The π–π dispersion coefficient between 1H-azepine and tropothione

1H-Azepine, C₆H₇N, is the planar ring NH–CH–CH–CH–CH–CH–CH, numbered 1 to 7 in that order. The ring atoms lie on a circle in the yz plane, with z pointing from its centre to N1 and numbers increasing from +z towards +y, and outside bonds are radial. Its bonds, and their symmetric copies, are N1–C2 = 1.39, C2–C3 = 1.35, C3–C4 = 1.48, C4–C5 = 1.35, N–H = 1.01 and C–H = 1.09 Å. It is described by 8 π electrons (42 more are frozen) in 7 orbitals: π₁² π₂² π₃² π₄² of Hartree–Fock (RHF) in cc-pVDZ, and the 3 virtual π combinations closest to the STO-3G space.

Tropothione, C₇H₆S, is the planar ring C(S)–CH–CH–CH–CH–CH–CH, numbered 1 to 7 in that order, with S8 on C1. The ring atoms lie on a circle in the yz plane, with z pointing from its centre to C1 and numbers increasing from +z towards +y, and outside bonds are radial. Its bonds, and their symmetric copies, are C1–C2 = 1.45, C2–C3 = 1.37, C3–C4 = 1.43, C4–C5 = 1.37, C1–S8 = 1.68 and C–H = 1.09 Å. It is described by 8 π electrons (56 more are frozen) in 8 orbitals: π₁² π₂² π₃² π₄² of Hartree–Fock (RHF) in cc-pVDZ, and the 4 virtual π combinations closest to the STO-3G space.

Each is in the lowest totally symmetric singlet state of its Coulomb Hamiltonian, whose rounded integrals define a finite-basis problem. Let s and ω be the squared transition dipoles along an axis i and the excitation energies of 1H-azepine, s′ and ω′ those of tropothione along j, and X_ij = Σss′/(ω + ω′). Bound the dispersion energy −C₆/R⁶ in atomic units from moments of the two spectra. Bounds are rounded outwards. Widths are taken from the printed bounds; other table entries, intermediate steps and diagnostics use unrounded values.

As exceptions, the intervals for C₆, the geometric mean and Tang's rule come from other printed intervals. So does any percentage after “at least”, which is rounded down.

In each energy, 1/(ω + ω′) has derivatives of alternating sign. So Gauss's rule from k Lanczos steps (a₁ is the mean ω, b₁ its spread) bounds X from below, and Radau's, with one more line at the gap Δ, from above. The ground states and gaps come from untimed diagonalizations, and are then verified. Each row gives a spectrum's main excitation, its moments, and both rules as strengths at energies (π orbitals give no dipole along x):
spectrum | largest part | Δ | Σs | a₁ | b₁ | Radau, k = 1 | a₂ | Gauss, k = 2
1H-azepine, z | 47% π₄ → π₆ | 0.278 | 4.785 | 0.4484 | 0.0566 | 0.475 at 0.2780, 4.309 at 0.4672 | 0.7047 | 4.581 at 0.4365, 0.204 at 0.7167
1H-azepine, y | 45% π₂ → π₅ | 0.214 | 3.772 | 0.4626 | 0.0604 | 0.210 at 0.2140, 3.562 at 0.4772 | 0.8433 | 3.684 at 0.4532, 0.088 at 0.8527
tropothione, z | 65% π₄ → π₅ | 0.214 | 10.58 | 0.3034 | 0.109 | 6.31 at 0.2140, 4.27 at 0.4356 | 0.5227 | 9.04 at 0.2587, 1.53 at 0.5675
tropothione, y | 36% π₂ → π₆ | 0.189 | 4.491 | 0.4063 | 0.0905 | 0.664 at 0.1890, 3.827 at 0.4440 | 0.6273 | 3.982 at 0.3740, 0.508 at 0.6597

The gaps alone give X_zz ≤ 4.785×10.58/(0.278 + 0.214) ≈ 103, and the means give X_zz ≥ 4.785×10.58/(0.4484 + 0.3034) ≈ 67.3. The two-line Radau spectra give X_zz ≤ 0.475×6.31/0.4920 + 0.475×4.27/0.7136 + 4.309×6.31/0.6812 + 4.309×4.27/0.9028 ≈ 69.3, and the Gauss ones X_zz ≥ 4.581×9.04/0.6952 + 4.581×1.53/1.0040 + 0.204×9.04/0.9754 + 0.204×1.53/1.2842 ≈ 68. Averaged over orientations, C₆ = ⅔(X_zz + X_zy + X_yz + X_yy).
k | Lanczos ms | X_zz | X_zy | X_yz | X_yy | C₆ | width/middle
1 | 3 | [67.3, 69.3] | [25.13, 25.66] | [52.0, 53.7] | [19.49, 19.92] | [109.2, 112.4] | 2.9%
2 | 6 | [68.71, 68.84] | [25.454, 25.487] | [53.13, 53.25] | [19.733, 19.763] | [111.35, 111.56] | 0.19%
3 | 8 | [68.797, 68.808] | [25.4742, 25.4777] | [53.2020, 53.2117] | [19.7503, 19.7533] | [111.482, 111.501] | 0.017%

From k = 2, taking only 1H-azepine to k = 3 closes 30% of the unrounded width, and taking only tropothione there closes 61%.

At a fixed orientation, the pair of axes along the separation (listed first) counts four times and each transverse pair once. For example:
axes of 1H-azepine | parallel axes of tropothione | C₆ | k = 3
x, y, z | x, y, z | X_yy + X_zz | [88.547, 88.562]
x, y, z | x, z, y | X_yz + X_zy | [78.676, 78.690]
x, y, z | z, x, y | X_zy | [25.4742, 25.4777]
x, y, z | y, x, z | X_zz | [68.797, 68.808]
z, x, y | x, y, z | X_yz | [53.2020, 53.2117]
z, x, y | x, z, y | X_yy | [19.7503, 19.7533]
z, x, y | z, x, y | X_yy + 4X_zz | [294.938, 294.986]

With up to 14 steps, the like pairs' coefficients are C in [54.038, 54.039] (1H-azepine) and C′ in [238.95, 238.96] (tropothione). Their geometric mean, [113.63, 113.64], is an upper bound by Cauchy–Schwarz, and is at least 1.9% too high. With the mean polarizabilities α in [12.694, 12.695] and α′ in [33.223, 33.224], Tang's rule 2CC′/(Cα′/α + C′α/α′) gives [110.96, 110.98], at least 0.45% too low.